Temple's bound with a proved gap for a 16-site piece of the square lattice in the Hubbard model

The sites, with one orbital each, lie on a square grid:

 1   2       3   4
 5   6   7   8   9  10
    11      12  13
    14  15  16

The 19 nearest-neighbour bonds are 1–2, 3–4, 5–6–7–8–9–10, 12–13, 14–15–16, 1–5, 2–6, 3–8, 4–9, 6–11, 8–12, 9–13, 11–14 and 12–16. The Hamiltonian is H = −Σ tᵢⱼhᵢⱼ + U Σ nᵢ↑nᵢ↓, where hᵢⱼ = Σσ (c†ᵢσ cⱼσ + h.c.) hops along a bond. The hopping tᵢⱼ is 0.5 on 9–10, and 1 on the other bonds, with U = 6.

With five electrons and total spin 3/2, this finite lattice model has 24,752 multiplets, with energies E₀ ≤ E₁ ≤ …. We bound E₀ from both sides, using only products of the Hamiltonian with vectors.

Bounds are rounded outwards: lower ones (including Temple's ρ) down, and upper ones (the mean energies) up. Differences and percentages come from the printed numbers.

Temple's inequality says that a state with mean energy m and variance σ² gives E₀ ≥ m − σ²/(ρ − m), provided that m < ρ ≤ E₁. It follows from ⟨(H − E₀)(H − ρ)⟩ ≥ 0. A Ritz value for E₁ is an upper bound, so it can't serve as ρ. But the repulsion is positive, so no level Eⱼ falls as U grows, and at U = 0 all are known. The one-electron levels are ±2.6658, ±2.2865, ±1.6981, ±1.2152, ±0.9735, ±0.7563, ±0.1870 and 0 (twice). Listing their occupations from the lowest up, the free quartets begin:

level | occupations | energy
E₀ | 2111 | −10.5314
E₁ | 21101 | −10.2897
E₂ | 1211 | −10.1521
E₃ | 211001 | −10.0725
E₄ | 12101 | −9.9104
E₅ | 21011 | −9.8068
E₆ | 121001 | −9.6932
E₇ | 210101 | −9.5896
E₈ | 1121 | −9.5637
E₉ | 2110001 | −9.5032

The free E₁ gives ρ = −10.290, but at U = 6 the best trial state has m = −9.7917541, which is above it. So start from E₉ ≥ −9.504 and raise U in steps, with the start and the steps planned from the numerical low spectrum up to the final U. Eⱼ ≥ x means that at most j levels lie below x, so finding i of them in a window under x leaves at most j − i below the window, there and at all larger U. Residuals verify each value to 10⁻⁴ (0.7 s in all, without the planning).

U | known | eigenvalues found below that | conclusion
0.15 | E₉ ≥ −9.504 | −9.5175, −9.5456 | E₇ ≥ −9.546
0.6 | E₇ ≥ −9.546 | −9.5514, −9.6358 | E₅ ≥ −9.636
1.15 | E₅ ≥ −9.636 | −9.6458 | E₄ ≥ −9.646
1.95 | E₄ ≥ −9.646 | −9.65295 | E₃ ≥ −9.654
2.6 | E₃ ≥ −9.654 | −9.6668 | E₂ ≥ −9.667
3.8 | E₂ ≥ −9.667 | −9.6751 | E₁ ≥ −9.676

So ρ = −9.676 is valid at U = 6, whereas such a chain from E₇ or E₈ is estimated to end near −9.73 or −10.01. The trial states are Lanczos vectors grown from the free ground quartet, which has Σ⟨nᵢ↑nᵢ↓⟩ = 0.0023 + 2×0.0035 + 0.0168 + 0.0143 + 0.0219 + 0.0098 + 0.0681 + 0.0384 + 0.0001 + 0.0045 + 0.0487 + 0.0153 + 0.0025 + 0.0027 + 0.0092 = 0.2616, and so m ≈ −10.5314 + 6×0.2616. The tridiagonal matrix begins with −8.96, 0.11, −3.12, −1.80, −2.15 on its diagonal and 2.64, 2.52, 3.30, 3.84 beside it. Lehmann's bound is Temple's for the vector of the same Krylov space that makes it highest. Widths are shares of the 0.830 that m gains in all.

Lanczos steps | m ≥ E₀ | σ² | ρ − m | Temple | width | Lehmann | width
0 | −8.962 | 6.95 | −0.714 | no bound | – | no bound | –
1 | −9.672 | 0.431 | −0.004 | no bound | – | no bound | –
2 | −9.7436 | 0.126 | 0.0676 | −11.61 | 225% | −11.25 | 181%
3 | −9.7639 | 0.0478 | 0.0879 | −10.31 | 66% | −10.14 | 45%
4 | −9.773 | 0.0286 | 0.097 | −10.07 | 36% | −9.94 | 20%
6 | −9.7830 | 0.0134 | 0.1070 | −9.91 | 15% | −9.832 | 5.9%
8 | −9.787 | 0.00759 | 0.111 | −9.856 | 8.3% | −9.808 | 2.5%
10 | −9.7897 | 0.00408 | 0.1137 | −9.826 | 4.4% | −9.7994 | 1.2%
12 | −9.7908 | 0.00210 | 0.1148 | −9.810 | 2.3% | −9.7955 | 0.57%
15 | −9.79149 | 0.000650 | 0.11549 | −9.7972 | 0.69% | −9.7931 | 0.19%
20 | −9.791729 | 0.000082 | 0.115729 | −9.79244 | 0.086% | −9.79194 | 0.025%
25 | −9.7917541 | 0.00000613 | 0.1157541 | −9.791808 | 0.0065% | −9.791773 | 0.0023%

Taking E₀ ≈ −9.7917541, after six steps the upper bound is off by 0.0088 and Temple's by 0.12. The inequality allows the admixed states to sit at ρ, 0.116 above E₀, while their typical excitation energy σ²/(m − E₀) is 0.0134/0.0088 ≈ 1.5. The numerical E₁ ≈ −9.532 in place of ρ would narrow Temple's last bracket by a factor of 2.24. Temple's last bound is −9.791808, and Lehmann's best gives −9.791773 ≤ E₀ ≤ −9.7917541. This quartet is nondegenerate, with the next at least 0.1157541 higher.